Closed-form bounds for a C₁₃H₁₃ radical with one hexagon in the Hubbard model

The molecule is C₁₃H₁₃, with the SMILES [CH2]C=Cc1cc(C=C)cc(C=C)c1. Its 13 carbons, numbered in that order, have one π orbital each, and the 13 bonds are 1–2–…–8, 9–10–11–12, 4–13, 6–9 and 10–13. The Hamiltonian is H = −t Σ hᵢⱼ + U Σ nᵢ↑nᵢ↓, where hᵢⱼ = Σσ (c†ᵢσ cⱼσ + h.c.) hops along a bond. Here t = 1 and U = 8, so energies are in units of t.

We bracket E₀, the lowest energy of this finite lattice model with 13 π electrons, from the bond graph and its spectrum. Working figures are rounded, while bounds come from interval arithmetic.

Bounds are rounded outwards (lower ones down, upper ones up), and working figures to the nearest. Gaps and percentages come from the printed bounds, and a percentage after “at least” is rounded down.

The graph is bipartite, with the seven atoms 1, 3, 5, 7, 9, 11 and 13 on one sublattice and six on the other, so by Lieb's theorem the ground state has spin 1/2. Its adjacency matrix A has one zero eigenvalue, and the others are ±x, where y = x² solves y⁶ − 13y⁵ + 62y⁴ − 137y³ + 144y² − 67y + 11 = 0. So x = 2.2933, 1.7012, 1.6180, 1.1330, 0.7503 and 0.6180. Dropping the repulsion gives E₀ ≥ −2Σx ≥ −16.228.

Langer and Mattis's bound splits H − 26 by spin, into two copies of Tσ + 2Σsᵢ(nᵢσ − ½), where Tσ is one spin's hopping and sᵢ = 2nᵢ,−σ − 1 = ±1 is conserved. With s the diagonal matrix of those signs, each is at least −½tr√(A² + 4 − 2(As + sA)). Changing sign on one sublattice reverses only the last term, so by concavity it can be dropped:
E₀ ≥ 26 − tr√(A² + 4) ≈ 26 − 2(3.0429 + 2.6257 + 2.5725 + 2.2986 + 2.1361 + 2.0933) − 2 = −5.5382, and the certified bound is E₀ ≥ −5.539.

Counting closed walks avoids the eigenvalues. From tr A² = 26, Jensen's inequality gives E₀ ≥ 26 − 13√(2 + 4) ≥ −5.844. The graph has 13 bonds, 16 two-bond paths, 19 three-bond paths, three three-armed stars and one 6-cycle, so tr A⁴ = 2×13 + 4×16 = 90 and tr A⁶ = 2×13 + 12×16 + 6×19 + 12×3 + 12×1 = 380. The Gauss rule with these moments of y = x² has nodes at the roots of 247y² − 1300y + 890, 0.8090 and 4.4542, with weights 8.7524 and 4.2476. It can only overestimate √(y + 4), whose fourth derivative is negative, so E₀ ≥ −5.544, which recovers 98% of the 0.305 that Jensen lost.

For upper bounds, let the two spins fill the negative levels of −A with opposite staggered potentials ±Δ. At Δ = 3.8, with ω = √(x² + Δ²), each eigenvalue ±x contributes −x²/ω to the hopping energy and Δ/ω to the total staggered moment.

x | eigenvalues | ω | x²/ω | Δ/ω
2.2933 | 2 | 4.4384 | 1.1849 | 0.8562
1.7012 | 2 | 4.1634 | 0.6951 | 0.9127
1.6180 | 2 | 4.1301 | 0.6339 | 0.9201
1.1330 | 2 | 3.9653 | 0.3237 | 0.9583
0.7503 | 2 | 3.8734 | 0.1453 | 0.9811
0.6180 | 2 | 3.8499 | 0.0992 | 0.9870
0.0000 | 1 | 3.8000 | 0.0000 | 1.0000

The hopping energy is −6.1642, and the moment per atom is m = 0.94083. Each atom's double occupancy is (1 − mᵢ²)/4, and uneven moments only lower the total, so this spin-density wave's repulsion is at most 26(1 − m²) ≈ 2.9858, and E₀ ≤ −3.178. A self-consistent unrestricted determinant reaches −3.188, with |n↑ − n↓| = 0.97 (1, 8, 12), 0.94 (2, 3, 5, 7, 9, 11, 13) and 0.91 (4, 6, 10) on the atoms in brackets.

A product of singlets puts the six-electron ground state on the hexagon {4, 5, 6, 9, 10, 13} (at most −2.0481) and the two-electron one on 2–3, 7–8 and 11–12 (4 − √20 = −0.4721 each), and leaves one electron on atom 1. The other four bonds average to zero, so E₀ ≤ −3.464.

With the product of singlets, −5.539 ≤ E₀ ≤ −3.464, a gap of 60% of that state's binding energy from separate atoms. A matrix-product state of bond dimension 200 reaches −4.237, so at least 37% of that gap is on the upper side. Redoing the closed-form constructions at other U gives:

U | E₀ ≥ | ≤ spin-density wave | ≤ product of singlets | gap to the best of these
0.5 | −14.813 | −14.612 | −12.571 | 1.4%
1 | −13.563 | −13.010 | −11.285 | 4.3%
2 | −11.498 | −9.922 | −9.117 | 16%
4 | −8.629 | −5.982 | −6.153 | 40%
16 | −3.094 | −1.615 | −1.798 | 72%